A two-electron GaAs quantum dot in a magnetic field

Two electrons move in a continuous plane with ħω₀ = 2 meV of parabolic confinement and a perpendicular field of 4 T. GaAs is modelled by one band with m* = 0.067, dielectric constant 12.4 and |g*| = 0.44, taking 1 hartree = 27211.4 meV and μ_B = 0.057884 meV/T as exact. Is the ground state a singlet or a triplet?

Bounds on ε, on energies and on the fields at which levels change order are rounded outwards (lower ones down, upper ones up). Percentages come from the printed bounds.

In meV, ½ħω_c = 0.057884 × 4/0.067 = 3.45576, ħω = √(2² + 3.45576²) = 3.99278, and the effective hartree is 27211.4 × 0.067/12.4² = 11.8572. So the relative motion is p² + r²/4 + λ/r with λ = √(11.8572/3.99278) = 1.72327. If λ/r raises its lowest level of angular momentum m by ε, the energy is 3.99278(2 + m + ε) − 3.45576m, less 0.44 × 0.057884 × 4 = 0.10188 for the triplets of odd m. Only m ≥ 0 can win.

In the free state, Bazley gives ε ≥ min(λ/⟨r⟩, 2), and first order ε ≤ λ⟨r⟩/(2m + 1). The tangent 1/r ≥ 3/2a − r²/2a³ leaves an oscillator.
m | ⟨r⟩ | Bazley | a | tangent | first order
0 | √(π/2) | 1.374 | 1.8 | 1.4361 + 1(√0.4090 − 1), so 1.075 | 2.160
1 | (3/2)√(π/2) | 0.916 | 2.2 | 1.1750 + 2(√0.6763 − 1), so 0.819 | 1.080
2 | (15/8)√(π/2) | 0.733 | 2.6 | 0.9942 + 3(√0.8039 − 1), so 0.684 | 0.810
3 | (35/16)√(π/2) | 0.628 | 2.9 | 0.8913 + 4(√0.8587 − 1), so 0.597 | 0.675
4 | (315/128)√(π/2) | 0.558 | 3.2 | 0.8078 + 5(√0.8948 − 1), so 0.537 | 0.591

Now let f be that state times n powers of r. Rayleigh–Ritz gives upper bounds, and the inner projection λ/r ≥ λ|g⟩⟨g|r|g⟩⁻¹⟨g|, on the functions g = (free Hamiltonian − energy)f, gives lower ones.
m | at λ = 0 | simple bounds | n = 8
0 | 7.986 | [13.471, 16.610] | [14.12333, 14.12334]
1 | 8.421 | [12.078, 12.733] | [12.39473, 12.39474]
2 | 9.060 | [11.986, 12.294] | [12.17019, 12.17020]
3 | 9.495 | [12.002, 12.190] | [12.12681, 12.12682]
4 | 10.134 | [12.361, 12.494] | [12.45378, 12.45379]
The tangent at a = 3.5 puts m = 5 above 12.534 even with the Zeeman term, and rises by about 0.37 for each further m. So the ground state is the m = 3 triplet, with the m = 2 singlet 0.04337 to 0.04339 meV higher. Of the listed m, the simple bounds would leave m = 1, 2 and 3 open.

The first five m have these energies at other fields, where a higher m may lie lower.
B (T) | ħω | λ | m = 0 | m = 1 | m = 2 | m = 3 | m = 4
0 | √(4 + 0²) = 2.000 | 2.435 | [7.982, 7.983] | [8.731, 8.732] | [10.168, 10.169] | [11.845, 11.846] | [13.631, 13.632]
1 | √(4 + 0.8639²) = 2.179 | 2.333 | [8.560, 8.561] | [8.508, 8.509] | [9.255, 9.256] | [10.204, 10.205] | [11.320, 11.321]
2 | √(4 + 1.728²) = 2.643 | 2.118 | [10.032, 10.033] | [9.330, 9.331] | [9.626, 9.627] | [10.110, 10.111] | [10.827, 10.828]
6 | √(4 + 5.184²) = 5.556 | 1.461 | [18.631, 18.632] | [16.073, 16.074] | [15.547, 15.548] | [15.192, 15.193] | [15.345, 15.346]
8 | √(4 + 6.9115²) = 7.1951 | 1.284 | [23.187, 23.188] | [19.908, 19.909] | [19.172, 19.173] | [18.591, 18.592] | [18.651, 18.652]
12 | √(4 + 10.37²) = 10.56 | 1.060 | [32.186, 32.187] | [27.658, 27.659] | [26.631, 26.632] | [25.703, 25.704] | [25.677, 25.678]

These selected pairs of levels provably change order:
m | n | between (T) | width/upper end | time
0 and 1 | 2 | 0.848 and 0.944 | 10% | 0.33 s
0 and 1 | 3 | 0.92825 and 0.92833 | 0.0086% | 0.22 s
0 and 1 | 4 | 0.92829 and 0.92830 | 0.0011% | 0.21 s
1 and 3 | 8 | 3.35463 and 3.35464 | 0.00030% | 0.26 s
1 and 2 | 8 | 2.97254 and 2.97255 | 0.00034% | 0.28 s